Bounds on the spread of a π₁ hole in [3]dendralene

[3]Dendralene, C₆H₈, is the planar all-trans zigzag CH₂–CH–C(CH₂)–CH–CH₂, numbered 1 to 5 in that order, with C6 on C3. Its chain bonds lie in the yz plane at ±30° to +y, with the even atoms towards +z, and all its angles are 120°. Its bonds, and their symmetric copies, are C1–C2 = 1.35, C2–C3 = 1.50, C3–C6 = 1.36 and C–H = 1.09 Å. Ĥ is the Coulomb Hamiltonian of 6 π electrons (38 more are frozen) in 6 orbitals: π₁² π₂² π₃² of Hartree–Fock (RHF) in cc-pVDZ, and the 3 virtual π combinations closest to the STO-3G space. Its rounded integrals define a finite-basis problem, not the continuum one. Energies are in eV, with totals counted from E(RHF) = −231.798 Eh. The Fock levels are π₁ −12.63 (33% on C3), π₂ −10.13, π₃ −8.05 (36% on C6), π₄ 5.30 (34% on C6), π₅ 7.73 and π₆ 11.36 (35% on C3). Percentages are uncertified weights of orbitals on atoms and, below, of vectors in excitations i → a of the RHF determinant (only the largest are listed).

ψ is the lowest of 95 ¹A₁ states (in C₂v). An electron is suddenly removed from π₁. Bound the probability F(t) that the ion is left less than t above ψ, from k Lanczos steps on the normalized hole state. Their diagonal and off-diagonal elements a_k and b_k are fixed by its first 2k energy moments (ψ comes from an untimed, verified diagonalization). Bounds are rounded outwards. Widths are taken from the printed bounds; other table entries, intermediate steps and diagnostics use unrounded values.

The π₁ spin orbital has occupation 0.9729, and its hole spreads over 108 ²B₁ states with mean a₁ = 13.179, against Koopmans' 12.63. The variance, b₁² = 2.084², is 22% π₁ π₂ → π₅, 21% π₁ π₃ → π₆ and 20% π₁² → π₄. By Cantelli, F(9) ≤ 2.084²/(2.084² + 4.179²) ≈ 0.200 and F(21) ≥ 7.821²/(2.084² + 7.821²) ≈ 0.933.

With a₂ = 24.079 and b₂ = 6.713, the orthonormal polynomials at t = 15 are p₁ = 1.821/2.084 = 0.8738 and p₂ = (−9.079×0.8738 − 2.084)/6.713 = −1.4922. So a line at 15 can hold at most 1/(1 + 0.8738² + 1.4922²) ≈ 0.251. It does so when the Lanczos matrix is extended to 3×3 with the diagonal element 15 − 6.713×0.8738/(−1.4922) ≈ 18.9, which gives the rounded weights 0.7375 at 12.3, 0.2505 at 15 and 0.0120 at 28.9. By the Chebyshev–Markov–Stieltjes inequalities, its weight below t, without and with that line, encloses the true one: F(15) is in [0.737, 0.989]. No gap is needed.

The chain goes on with (a, b) = (24.9, 9.1), (31.0, 10.3), …, and 32 steps take 2 ms. The table bounds F(t), and its last row the most that any cell of a fine partition of the energy axis can hold:
t | k = 1 | k = 2 | k = 4 | k = 8 | k = 16 | k = 32
9 | [0, 0.200] | [0, 0.045] | [0, 0.008] | [0, 0.001] | [0, 0.001] | [0, 0.001]
11 | [0, 0.478] | [0, 0.198] | [0, 0.077] | [0, 0.029] | [0, 0.001] | [0, 0.001]
12 | [0, 0.758] | [0, 0.550] | [0, 0.420] | [0, 0.370] | [0, 0.002] | [0, 0.001]
13 | [0, 0.993] | [0.015, 0.981] | [0.142, 0.949] | [0.281, 0.898] | [0.671, 0.675] | [0.673, 0.674]
14 | [0.134, 1] | [0.478, 0.987] | [0.623, 0.972] | [0.643, 0.966] | [0.672, 0.834] | [0.673, 0.674]
15 | [0.432, 1] | [0.737, 0.989] | [0.782, 0.982] | [0.820, 0.977] | [0.956, 0.963] | [0.959, 0.960]
17 | [0.770, 1] | [0.885, 0.992] | [0.898, 0.989] | [0.939, 0.982] | [0.965, 0.974] | [0.972, 0.973]
21 | [0.933, 1] | [0.946, 0.999] | [0.965, 0.994] | [0.971, 0.990] | [0.973, 0.988] | [0.977, 0.983]
any one line | ≤ 1 | ≤ 0.98 | ≤ 0.92 | ≤ 0.79 | ≤ 0.68 | ≤ 0.68

Diagonalization (uncertified) finds the main lines 0.67 at 12.31 (63% π₁ hole), 0.29 at 14.07 (46% π₃² → π₄), 0.0083 at 16.34 (26% π₃² → π₆) and 0.0071 at 21.18 (22% π₁ π₃ → π₆). By k = 32, at least 32% of the π₁ hole is provably outside its strongest line.

For each hole, the same bounds on F at a window's two ends bound the weight in it:
hole | occupation | a₁ | b₁ | k | heaviest Ritz line | window | weight in it
π₁ | 0.973 | 13.18 | 2.08 | 32 | 0.673 at 12.31 | 10 to 14 | [0.672, 0.673]
π₂ | 0.964 | 10.84 | 1.70 | 32 | 0.944 at 10.49 | 8 to 12 | [0.944, 0.945]
π₃ | 0.950 | 8.93 | 1.90 | 32 | 0.959 at 8.57 | 7 to 11 | [0.959, 0.960]